The order of the low levels of BH₃⁶⁺ (square, R = 1.25 bohr)

Two electrons move in the continuum around fixed nuclei: B, H(1), H(2) and H(3) go round a square of side R, where R = 1.25. In atomic units Ĥ = h₁ + h₂ + 1/r₁₂, with h = −∇²/2 − 5/r_B − 1/r_H(1) − 1/r_H(2) − 1/r_H(3). Energies omit the nuclear repulsion, 2·1/1.25 + 2·5/1.25 + 1/1.768 + 5/1.768 ≈ 12.994. The point group is C2v, with B at (0, 0, 0.44), H(1) at (0, 0.88, −0.44), H(2) at (0, 0, −1.33) and H(3) at (0, −0.88, −0.44). Levels are numbered 1¹A₁, 2¹A₁, … in each sector. How much of their order can be proved?

Bounds are rounded outwards (lower ones down, upper ones up). Gaps come from the printed numbers.

The states of h below −1.55 are counted by the eigenvalues above 1 of its Birman–Schwinger kernel. Expanding that in 2024 Sturmians, with a bound on the rest, shows that eigenvalue number 30 is at most 0.984, so there are only 29: 12×a₁ + 7×b₂ + 7×b₁ + 3×a₂. Gaussian orbitals |i⟩ approximate those, and 4×a₁ + 2×b₂ + 2×b₁ more allow for correlation. Bounds on their residuals prove h ≥ Σ eᵢ|i⟩⟨i| − 1.55(1 − P), where P projects on all 37. These are the main ones used below, with their radius about the centre of charge, their mean inverse distance from each kind of centre (which shows where they sit) and their e:

orbital | √⟨r²⟩ | ⟨1/r_B⟩ | ⟨1/r_H(1)⟩ | ⟨1/r_H(2)⟩ | e
1a₁ | 0.555 | 5.00 | 0.80 | 0.57 | −14.676
2a₁ | 0.954 | 1.21 | 1.11 | 0.95 | −6.082
1b₂ | 1.05 | 1.22 | 1.02 | 0.62 | −5.483
1b₁ | 1.06 | 1.31 | 0.74 | 0.57 | −5.098
3a₁ | 1.4 | 1.33 | 0.61 | 0.44 | −4.712
4a₁ | 1.5 | 0.83 | 0.77 | 1.39 | −3.875
2b₂ | 1.5 | 0.88 | 0.94 | 0.69 | −3.631
2b₁ | 1.6 | 0.73 | 0.66 | 0.70 | −3.195
5a₁ | 1.7 | 0.76 | 0.81 | 0.57 | −3.181

Without repulsion a configuration has its bare energy, the sum of its e. A state with an electron outside P is only known to lie above −14.676 − 1.55 = −16.226, a ceiling on every bound from these orbitals. Bazley's projection restores part of the repulsion: by Cauchy–Schwarz, 1/r₁₂ is at least the operator that is (Q r₁₂ Q)⁻¹ on a set Q of configurations and 0 elsewhere, so that replacement lowers every level. Here Q holds all 1369 products, and the true Ĥ in the same space gives upper bounds (51 s). Each gap is relative to the level's distance below the one-electron ion at −14.671.

level | leading configuration (uncertified) | its bare energy | lower | upper | gap
1¹A₁ | (1a₁)² 98% | −14.676 − 14.676 = −29.352 | −26.670 | −26.362 | 2.6%
1³A₁ | 1a₁ 2a₁ 98% | −14.676 − 6.082 = −20.758 | −19.802 | −19.780 | 0.43%
2¹A₁ | 1a₁ 2a₁ 96% | −14.676 − 6.082 = −20.758 | −19.701 | −19.646 | 1.1%
1³B₂ | 1a₁ 1b₂ 97% | −14.676 − 5.483 = −20.159 | −19.128 | −19.098 | 0.68%
1¹B₂ | 1a₁ 1b₂ 95% | −14.676 − 5.483 = −20.159 | −19.055 | −19.003 | 1.2%
1³B₁ | 1a₁ 1b₁ 97% | −14.676 − 5.098 = −19.774 | −18.686 | −18.655 | 0.78%
1¹B₁ | 1a₁ 1b₁ 95% | −14.676 − 5.098 = −19.774 | −18.596 | −18.534 | 1.6%
2³A₁ | 1a₁ 3a₁ 96% | −14.676 − 4.712 = −19.388 | −18.388 | −18.355 | 0.90%
3¹A₁ | 1a₁ 3a₁ 93% | −14.676 − 4.712 = −19.388 | −18.279 | −18.193 | 2.4%
3³A₁ | 1a₁ 4a₁ 94% | −14.676 − 3.875 = −18.551 | −17.837 | −17.804 | 1.1%
4¹A₁ | 1a₁ 4a₁ 90% | −14.676 − 3.875 = −18.551 | −17.786 | −17.729 | 1.9%
2³B₂ | 1a₁ 2b₂ 95% | −14.676 − 3.631 = −18.307 | −17.530 | −17.494 | 1.3%
2¹B₂ | 1a₁ 2b₂ 92% | −14.676 − 3.631 = −18.307 | −17.494 | −17.439 | 2.0%
2³B₁ | 1a₁ 2b₁ 95% | −14.676 − 3.195 = −17.871 | −17.207 | −17.180 | 1.1%
4³A₁ | 1a₁ 5a₁ 95% | −14.676 − 3.181 = −17.857 | −17.193 | −17.165 | 1.1%
2¹B₁ | 1a₁ 2b₁ 93% | −14.676 − 3.195 = −17.871 | −17.186 | −17.150 | 1.5%
5¹A₁ | 1a₁ 5a₁ 94% | −14.676 − 3.181 = −17.857 | −17.173 | −17.131 | 1.7%

The same calculation puts every other level at −17.055 or above, so exactly 9·1 + 8·3 = 33 states lie lower, counting each level's spin and spatial degeneracy. The proved order is 1¹A₁ < 1³A₁ < 2¹A₁ < 1³B₂ < 1¹B₂ < 1³B₁ < 1¹B₁ < 2³A₁ < 3¹A₁ < 3³A₁ < 4¹A₁ < {2³B₂, 2¹B₂} < {2³B₁, 4³A₁, 2¹B₁, 5¹A₁}, with chains of overlapping enclosures in braces. Within braces, 2³B₁ lies below 5¹A₁.

Separate Temple–Lehmann bounds with correlated Gaussians narrow 1¹A₁ to [−26.3782347, −26.3782167], 1³A₁ to [−19.783370, −19.783084], 2¹A₁ to [−19.6563, −19.6527], 1³B₂ to [−19.102322, −19.102146], 3¹A₁ to [−18.2202, −18.2114] and 4¹A₁ to [−17.768, −17.742].

Where one configuration makes up at least half of both a triplet and a singlet of the same symmetry, the best of these enclosures test Hund's rule. The means are those of the pure configuration in each spin:

configuration | levels | ⟨r₁₂⟩ | ⟨1/r₁₂⟩ | singlet − triplet | lower level
1a₁ 2a₁ | 1³A₁, 2¹A₁ | 1.16, 1.12 | 1.02, 1.20 | [0.126784, 0.130670] | triplet
1a₁ 1b₂ | 1³B₂, 1¹B₂ | 1.08, 1.03 | 1.11, 1.27 | [0.047146, 0.099322] | triplet
1a₁ 1b₁ | 1³B₁, 1¹B₁ | 1.02, 0.965 | 1.17, 1.36 | [0.059, 0.152] | triplet
1a₁ 3a₁ | 2³A₁, 3¹A₁ | 1.11, 1.07 | 1.08, 1.29 | [0.1348, 0.1766] | triplet
1a₁ 4a₁ | 3³A₁, 4¹A₁ | 1.69, 1.68 | 0.746, 0.832 | [0.036, 0.095] | triplet
1a₁ 2b₂ | 2³B₂, 2¹B₂ | 1.50, 1.48 | 0.825, 0.893 | [0.000, 0.091] | undecided
1a₁ 2b₁ | 2³B₁, 2¹B₁ | 1.71, 1.70 | 0.708, 0.743 | [−0.006, 0.057] | undecided
1a₁ 5a₁ | 4³A₁, 5¹A₁ | 1.65, 1.65 | 0.715, 0.748 | [−0.008, 0.062] | undecided